Cluster expansion of a lattice gas on the two-leg ladder: how to share the energy among clusters

The infinite two-leg ladder consists of the integer points (x, y) with y = 0 or 1, with metric R² = x² + y². Each site has an occupation n = 0 or 1, and H = Σ V nᵢnⱼ + Σ W nᵢnⱼnₖ − Σ μ nᵢ, counting each pair once, with couplings labelled by symmetry class. W acts on every image of the right triangle (0,0), (1,0), (0,1) (2 per site).

class | R² | example | pairs per site
1 | 1 | (0,0) to (1,0) | 1
1′ | 1 | (0,0) to (0,1) | 1/2
3 | 4 | (0,0) to (2,0) | 1

Bound the ground-state energy per site, E₀, for (V₁, V₁′, V₃, W, μ) = (4, 3, −1, 1, 13), (10, −1, 3, 1, 19) and (4, 3, −1, 1, 12).

With spatial averages θ = ⟨n⟩, P = ⟨nᵢnⱼ⟩ and T = ⟨nᵢnⱼnₖ⟩, the energy per site is E = V₁P₁ + (1/2)V₁′P₁′ + V₃P₃ + 2WT − μθ. If a cluster's energy ε averages to E over its symmetry images, then E₀ ≥ min ε. Equal shares divide each coefficient by the number of such terms in the cluster. Optimized shares, from a linear program, move weight between terms that are congruent under the lattice's symmetries. Consistent marginals also allow differences of congruent products that are not in H, which average to zero too. Every bound is checked exactly on all states. The clusters need not be nested, and a site's letter also stands for its value.

sites | cluster | terms in θ, P₁, P₁′, P₃, T | states up to symmetry
4 | a (−1,0), b (0,0), c (1,0), d (0,1) | 4, 2, 1, 1, 2 | 12
6 | a (0,0), b (1,0), c (2,0), d (0,1), e (1,1), f (2,1) | 6, 4, 3, 2, 8 | 24
8 | a (−1,0), b (0,0), c (1,0), d (2,0), e (−1,1), f (0,1), g (1,1), k (2,1) | 8, 6, 4, 4, 12 | 76
10 | a (−1,0), b (0,0), c (1,0), d (2,0), e (3,0), f (−1,1), g (0,1), k (1,1), l (2,1), m (3,1) | 10, 8, 5, 6, 16 | 288
12 | a (−2,0), b (−1,0), c (0,0), d (1,0), e (2,0), f (3,0), g (−2,1), k (−1,1), l (0,1), m (1,1), o (2,1), p (3,1) | 12, 10, 6, 8, 20 | 1072

The 6-site cluster can be checked by hand. The table below lists its states up to symmetry, with their sums of the terms in θ, P₁, P₁′, P₃, T, and their energies.
For (4, 3, −1, 1, 13), equal shares for (θ, P₁, P₁′, P₃, T) are (−13/6, 1, 1/2, −1/2, 1/4), which gives ε₁ ≥ −26/3. Adding (1/6)(a + c + d + f) − (1/3)(b + e) + (3/8)(ad + cf) − (3/4)be, which averages to 0, gives ε₁′ ≥ −29/4.
For (10, −1, 3, 1, 19), equal shares are (−19/6, 5/2, −1/6, 3/2, 1/4), which gives ε₂ ≥ −10. Adding (5/12)(a + c + d + f) − (5/6)(b + e) + (1/24)(ad + cf) − (1/12)be, which averages to 0, gives ε₂′ ≥ −33/4.
For (4, 3, −1, 1, 12), equal shares are (−2, 1, 1/2, −1/2, 1/4), which gives ε₃ ≥ −8. Adding (1/4)(a + c + d + f) − (1/2)(b + e) + (1/4)(ad + cf) − (1/2)be, which averages to 0, gives ε₃′ ≥ −13/2.

abcdef | sums of its terms | 12ε₁ | 8ε₁′ | 12ε₂ | 8ε₂′ | 4ε₃ | 4ε₃′
000000 | 0, 0, 0, 0, 0 | 0 | 0 | 0 | 0 | 0 | 0
000001 | 1, 0, 0, 0, 0 | −26 | −16 | −38 | −22 | −8 | −7
000010 | 1, 0, 0, 0, 0 | −26 | −20 | −38 | −32 | −8 | −10
000011 | 2, 1, 0, 0, 0 | −40 | −28 | −46 | −34 | −12 | −13
000101 | 2, 0, 0, 1, 0 | −58 | −36 | −58 | −32 | −18 | −16
000111 | 3, 2, 0, 1, 0 | −60 | −40 | −36 | −24 | −18 | −18
001001 | 2, 0, 1, 0, 0 | −46 | −25 | −78 | −45 | −14 | −11
001010 | 2, 0, 0, 0, 0 | −52 | −36 | −76 | −54 | −16 | −17
001011 | 3, 1, 1, 0, 1 | −57 | −35 | −83 | −55 | −17 | −16
001100 | 2, 0, 0, 0, 0 | −52 | −32 | −76 | −44 | −16 | −14
001101 | 3, 0, 1, 1, 0 | −78 | −45 | −98 | −55 | −24 | −20
001110 | 3, 1, 0, 0, 0 | −66 | −44 | −84 | −56 | −20 | −20
001111 | 4, 2, 1, 1, 1 | −77 | −47 | −73 | −45 | −23 | −21
010010 | 2, 0, 1, 0, 0 | −46 | −42 | −78 | −66 | −14 | −20
010011 | 3, 1, 1, 0, 1 | −57 | −48 | −83 | −66 | −17 | −22
010101 | 3, 0, 0, 1, 0 | −84 | −56 | −96 | −64 | −26 | −26
010111 | 4, 2, 1, 1, 2 | −74 | −58 | −70 | −54 | −22 | −26
011011 | 4, 2, 2, 0, 4 | −56 | −43 | −84 | −63 | −16 | −19
011101 | 4, 1, 1, 1, 1 | −89 | −55 | −103 | −65 | −27 | −25
011110 | 4, 2, 1, 0, 2 | −68 | −54 | −88 | −66 | −20 | −24
011111 | 5, 3, 2, 1, 5 | −73 | −53 | −71 | −51 | −21 | −23
101101 | 4, 0, 2, 2, 0 | −104 | −58 | −120 | −66 | −32 | −26
101111 | 5, 2, 2, 2, 2 | −100 | −58 | −92 | −54 | −30 | −26
111111 | 6, 4, 3, 2, 8 | −78 | −52 | −54 | −36 | −22 | −22

For (4, 3, −1, 1, 13), take vacancies only at (0,1), with period (2,0) (4-site cell). Its moments (θ, P₁, P₁′, P₃, T) are (3/4, 1/2, 1/2, 3/4, 1/4), so E₀ ≤ −29/4. The table gives a lowest state of each cluster under equal shares, and its lower bounds. Gaps, in brackets, are relative to the ordering energy (a uniformly random configuration’s energy minus this one’s), −41/8 + 29/4 = 17/8. Consistent marginals gain nothing over optimized shares on these clusters.

sites | lowest state | equal | optimized
4 | 1011 | −43/4 (165%) | −15/2 (12%)
6 | 101101 | −26/3 (67%) | −29/4
8 | 10111101 | −47/6 (27%) | −29/4
10 | 1010111111 | −47/6 (27%) | −29/4
12 | 101011110101 | −23/3 (20%) | −29/4

So E₀ = −29/4. On 4 sites equal shares pick 1011, which, averaged over the cluster's symmetries, gives ⟨b⟩ = 0 but ⟨d⟩ = 1, although these are congruent.

For (10, −1, 3, 1, 19), take particles only where x ≡ 0 mod 2 (4-site cell). Its moments are (1/2, 0, 1/2, 1/2, 0), so E₀ ≤ −33/4. Gaps, in brackets, are relative to the ordering energy, −49/8 + 33/4 = 17/8. Consistent marginals gain nothing over optimized shares on these clusters.

sites | lowest state | equal | optimized
4 | 1011 | −45/4 (141%) | −83/10 (2.4%)
6 | 101101 | −10 (82%) | −33/4
8 | 10011001 | −39/4 (71%) | −33/4
10 | 1010110101 | −97/10 (68%) | −33/4
12 | 101011101101 | −553/60 (45%) | −33/4

So E₀ = −33/4.

For (4, 3, −1, 1, 12), take the structure found for (4, 3, −1, 1, 13). Its moments are (3/4, 1/2, 1/2, 3/4, 1/4), so E₀ ≤ −13/2. Gaps, in brackets, are relative to the ordering energy, −37/8 + 13/2 = 15/8. Consistent marginals gain nothing over optimized shares on these clusters.

sites | lowest state | equal | optimized
4 | 1011 | −10 (187%) | −41/6 (18%)
6 | 101101 | −8 (80%) | −13/2
8 | 10111101 | −85/12 (31%) | −13/2
10 | 1010111011 | −141/20 (29%) | −13/2
12 | 101011110101 | −7 (27%) | −13/2

So E₀ = −13/2.

The linear programs for the two largest clusters took 0.1 s on 10 sites and 0.8 s on 12 sites.